Proving Temple's hypothesis for ¹A₁, ³A₁ and ³B₂ in HeH₃³⁺ (60° rhombus, R = 1.5 bohr)

Two electrons move in the continuum around fixed nuclei: H(1), He, H(2) and H(3) go round a rhombus of side R, whose angle at H(1) is 60°, where R = 1.5. In atomic units Ĥ = h₁ + h₂ + 1/r₁₂, with h = −∇²/2 − 1/r_H(1) − 2/r_He − 1/r_H(2) − 1/r_H(3). Energies omit the nuclear repulsion, 2·1/1.5 + 3·2/1.5 + 1/2.598 ≈ 5.718. The point group is C2v, with H(1) at (0, 1.30, −0.15), He at (0, 0, 0.60), H(2) at (0, −1.30, −0.15) and H(3) at (0, 0, −0.90). In each of the sectors ¹A₁ (totally symmetric), ³A₁ and ³B₂ (transforming like y), the levels are E₀ ≤ E₁ ≤ …, with each multiplet counted once. How much repulsion must a bound on E₁ keep for Temple's inequality to bound E₀?

Bounds are rounded outwards (lower ones and ρ down, upper ones up). Gaps and widths come from the printed numbers, and the gaps are rounded up.

For a normalized ψ of K symmetrized correlated Gaussians, λ = ⟨Ĥ⟩ is an upper bound and r = (Ĥ − λ)ψ is the residual. If λ < ρ ≤ E₁, then (Ĥ − E₀)(Ĥ − ρ) ≥ 0, which gives Temple's E₀ ≥ λ − ‖r‖²/(ρ − λ). Even with half its kinetic energy, h is certified to stay above −6.4. So with T the electrons' kinetic energy and any s > 0, Ĥ + c ≥ (T + s)/2 for c = 12.8 + s/2. Dividing the product by Ĥ + c discounts the residual's short wavelengths, and gives the weighted bound E₀ ≥ λ − μ(ρ + c)/(ρ − λ) for a certified μ ≥ 2⟨r|(T + s)⁻¹|r⟩. Both norms are rounded up far enough to cover the rounding of λ.

The states of h below −0.61 are counted by the eigenvalues above 1 of its Birman–Schwinger kernel. Expanding that in 2024 Sturmians, with a bound on the rest, shows that eigenvalue number 30 is at most 0.973, so there are only 29: 12×a₁ + 7×b₂ + 7×b₁ + 3×a₂. Gaussian orbitals |i⟩ approximate those, and 4×a₁ + 2×b₂ + a₂ + 2×b₁ more, marked °, allow for correlation. Bounds on their residuals prove h ≥ Σ eᵢ|i⟩⟨i| − 0.61(1 − P), where P projects on all 38. These are the main ones used below, with their radius about the centre of charge, their mean inverse distance from each kind of centre (which shows where they sit) and their e:

orbital | √⟨r²⟩ | ⟨1/r_H(1)⟩ | ⟨1/r_He⟩ | ⟨1/r_H(3)⟩ | e
1a₁ | 0.952 | 0.72 | 1.88 | 0.79 | −4.094
2a₁ | 1.38 | 0.69 | 1.00 | 1.18 | −2.675
1b₂ | 1.56 | 0.94 | 0.72 | 0.66 | −2.544
3a₁ | 2.0 | 0.70 | 0.68 | 0.64 | −1.839
4a₁ | 2.3 | 0.54 | 0.57 | 0.56 | −1.527
2b₂ | 2.3 | 0.52 | 0.54 | 0.51 | −1.384
5a₁ | 2.7 | 0.43 | 0.52 | 0.50 | −1.262
6a₁ | 2.9 | 0.38 | 0.45 | 0.50 | −1.226
3b₂ | 3.3 | 0.42 | 0.40 | 0.37 | −1.170
7a₁ | 4.1 | 0.33 | 0.36 | 0.31 | −0.940
5b₂ | 4.4 | 0.29 | 0.30 | 0.29 | −0.770
13a₁° | 2.8 | 0.62 | 1.00 | 0.66 | −0.491
8b₂° | 2.7 | 0.75 | 0.95 | 0.52 | −0.296
16a₁° | 2.6 | 0.62 | 1.78 | 0.70 | −0.135

Without repulsion a configuration has its bare energy, the sum of its e. A state with an electron outside P is only known to lie above −4.094 − 0.61 = −4.704, a ceiling on every bound from these orbitals. Bazley's projection restores part of the repulsion: by Cauchy–Schwarz, 1/r₁₂ is at least the operator that is (Q r₁₂ Q)⁻¹ on a set Q of configurations and 0 elsewhere, so that replacement lowers every level. A bound is set either by an eigenvalue of the matrix inside Q or by something left outside. Q starts from the lowest two configurations. Each later step adds the lowest one outside if that holds the bound down, and otherwise the one that gains most at that step. The first few give a certificate: with their bare energies D on a diagonal and a rounded matrix M ≥ Q r₁₂ Q, completing squares in D + M⁻¹ − x leaves as many negative ones as there are eigenvalues below x. That is done with the exact M⁻¹ and shown rounded, without terms under 0.0005, and rounding M and x can leave it a little below the table's row for the same configurations. The conclusions use each table's last row, and not these short certificates. Each table also shows how far below λ the two bounds on E₀ fall with that ρ, rounded up.

¹A₁ has 16·17/2 (a₁⊗a₁) + 9·10/2 (b₂⊗b₂) + 9·10/2 (b₁⊗b₁) + 4·5/2 (a₂⊗a₂) = 236 configurations. With K = 256 (100 s), λ = −7.1212998, ‖r‖² = 0.0754, s = 2, c = 13.8 and μ = 4.09×10⁻⁶.

added to Q | its bare energy | ρ set by | ρ | ρ − λ | Temple gap | weighted gap
nothing |  | 1a₁ 2a₁ | −6.769 | 0.3522998 | 0.215 | 0.0000817
(1a₁)² | −4.094 − 4.094 = −8.188 | 1a₁ 2a₁ | −6.769 | 0.3522998 | 0.215 | 0.0000817
1a₁ 2a₁ | −4.094 − 2.675 = −6.769 | Q's matrix | −6.032 | 1.0892998 | 0.0693 | 0.0000292
1a₁ 5a₁ | −4.094 − 1.262 = −5.356 | Q's matrix | −6.019 | 1.1022998 | 0.0685 | 0.0000289
1a₁ 16a₁° | −4.094 − 0.135 = −4.229 | Q's matrix | −6.006 | 1.1152998 | 0.0677 | 0.0000286
1a₁ 6a₁ | −4.094 − 1.226 = −5.320 | Q's matrix | −5.996 | 1.1252998 | 0.0671 | 0.0000284
2a₁ 3a₁ | −2.675 − 1.839 = −4.514 | Q's matrix | −5.986 | 1.1352998 | 0.0665 | 0.0000282
all 236 |  | Q's matrix | −5.929 | 1.1922998 | 0.0633 | 0.0000271

Dropping the repulsion already gives ρ > λ. For the first three, with x = −6.021:

rows of M | rows of M⁻¹, to four decimals | diagonal of D + M⁻¹ − x
1.126  −0.243  −0.037 | 0.9240  0.1617  0.0310 | −1.2430
−0.243  1.447  −0.303 | 0.1617  0.7361  0.0853 | −0.0119
−0.037  −0.303  2.684 | 0.0310  0.0853  0.3826 | 1.0476

The quadratic form is about −1.243(v₁ − 0.130v₂ − 0.025v₃)² + 1.048(v₃ + 0.085v₂)² + 0.0015v₂². Outside Q nothing is below 1a₁ 3a₁ at −5.933, so E₁ ≥ −6.021, against the table's −6.019.

³A₁ has 16·15/2 (a₁⊗a₁) + 9·8/2 (b₂⊗b₂) + 9·8/2 (b₁⊗b₁) + 4·3/2 (a₂⊗a₂) = 198 configurations. With K = 256 (110 s), λ = −6.151226, ‖r‖² = 0.0877, s = 2, c = 13.8 and μ = 9.36×10⁻⁶.

added to Q | its bare energy | ρ set by | ρ | ρ − λ | Temple gap | weighted gap
nothing |  | 1a₁ 3a₁ | −5.933 | 0.218226 | 0.402 | 0.000338
1a₁ 2a₁ | −4.094 − 2.675 = −6.769 | 1a₁ 3a₁ | −5.933 | 0.218226 | 0.402 | 0.000338
1a₁ 3a₁ | −4.094 − 1.839 = −5.933 | 1a₁ 4a₁ | −5.621 | 0.530226 | 0.166 | 0.000145
1a₁ 4a₁ | −4.094 − 1.527 = −5.621 | Q's matrix | −5.455 | 0.696226 | 0.126 | 0.000113
1a₁ 7a₁ | −4.094 − 0.940 = −5.034 | Q's matrix | −5.447 | 0.704226 | 0.125 | 0.000112
1a₁ 13a₁° | −4.094 − 0.491 = −4.585 | Q's matrix | −5.437 | 0.714226 | 0.123 | 0.000110
1b₂ 3b₂ | −2.544 − 1.170 = −3.714 | Q's matrix | −5.435 | 0.716226 | 0.123 | 0.000110
all 198 |  | Q's matrix | −5.419 | 0.732226 | 0.120 | 0.000108

Dropping the repulsion already gives ρ > λ. For the first three, with x = −5.456:

rows of M | rows of M⁻¹, to four decimals | diagonal of D + M⁻¹ − x
1.794  −0.033  −0.128 | 0.5598  0.0076  0.0309 | −0.7532
−0.033  2.091  0.083 | 0.0076  0.4790  −0.0169 | 0.0020
−0.128  0.083  2.299 | 0.0309  −0.0169  0.4373 | 0.2723

The quadratic form is about −0.753(v₁ − 0.010v₂ − 0.041v₃)² + 0.274(v₃ − 0.061v₂)² + 0.0011v₂². Outside Q nothing is below 1a₁ 5a₁ at −5.356, so E₁ ≥ −5.456, against the table's −5.455.

³B₂ has 16·9 (a₁⊗b₂) + 9·4 (b₁⊗a₂) = 180 configurations. With K = 256 (110 s), λ = −6.0386335, ‖r‖² = 0.0630, s = 2, c = 13.8 and μ = 5.23×10⁻⁶.

added to Q | its bare energy | ρ set by | ρ | ρ − λ | Temple gap | weighted gap
nothing |  | 1a₁ 2b₂ | −5.478 | 0.5606335 | 0.113 | 0.0000777
1a₁ 1b₂ | −4.094 − 2.544 = −6.638 | 1a₁ 2b₂ | −5.478 | 0.5606335 | 0.113 | 0.0000777
1a₁ 2b₂ | −4.094 − 1.384 = −5.478 | 1a₁ 3b₂ | −5.264 | 0.7746335 | 0.0814 | 0.0000577
1a₁ 3b₂ | −4.094 − 1.170 = −5.264 | 2a₁ 1b₂ | −5.219 | 0.8196335 | 0.0769 | 0.0000548
2a₁ 1b₂ | −2.675 − 2.544 = −5.219 | Q's matrix | −5.053 | 0.9856335 | 0.0640 | 0.0000465
1a₁ 5b₂ | −4.094 − 0.770 = −4.864 | Q's matrix | −5.048 | 0.9906335 | 0.0636 | 0.0000463
1a₁ 8b₂° | −4.094 − 0.296 = −4.390 | Q's matrix | −5.043 | 0.9956335 | 0.0633 | 0.0000460
all 180 |  | Q's matrix | −5.026 | 1.0126335 | 0.0623 | 0.0000454

Dropping the repulsion already gives ρ > λ. For the first three, with x = −5.054:

rows of M | rows of M⁻¹, to four decimals | diagonal of D + M⁻¹ − x
1.854  −0.111  −0.330 | 0.5507  0.0239  0.0558 | −1.0333
−0.111  2.359  0.084 | 0.0239  0.4253  −0.0086 | 0.0013
−0.330  0.084  3.220 | 0.0558  −0.0086  0.3165 | 0.1065

The quadratic form is about −1.033(v₁ − 0.023v₂ − 0.054v₃)² + 0.110(v₃ − 0.067v₂)² + 0.0014v₂². Outside Q nothing is below 2a₁ 1b₂ at −5.219, so E₁ ≥ −5.219.

Below, E₀ is enclosed by λ and the smallest gap. Separate Ritz calculations bound E₁ from above. The width of E₀'s enclosure is given relative to the ionization energy (the ion's ground energy, from a separate trial function, less this level's upper bound: −4.092 + 7.121 = 3.029 for ¹A₁, −4.092 + 6.151 = 2.059 for ³A₁, −4.092 + 6.038 = 1.946 for ³B₂).

sector | leading configurations of E₀ → E₁ (uncertified) | E₀ | width | E₁ | E₁ − E₀
¹A₁ | (1a₁)² (94%) → 1a₁ 2a₁ (90%) | [−7.1213269, −7.1212998] | 0.00089% | [−5.929, −5.874] | [1.192, 1.248]
³A₁ | 1a₁ 2a₁ (98%) → 1a₁ 3a₁ (97%) | [−6.151334, −6.151226] | 0.0052% | [−5.419, −5.404] | [0.732, 0.748]
³B₂ | 1a₁ 1b₂ (98%) → 1a₁ 2b₂ (93%) | [−6.0386789, −6.0386335] | 0.0023% | [−5.026, −5.011] | [1.012, 1.028]

The second Ritz value of ψ's Gaussians, −5.872 in ¹A₁, −5.399 in ³A₁ and −4.972 in ³B₂, is above E₁ and would be a false ρ. The lowest triplet is ³A₁, as the same methods give ³B₂ ≥ −6.0386789, ³B₁ ≥ −5.529 and ³A₂ ≥ −4.959.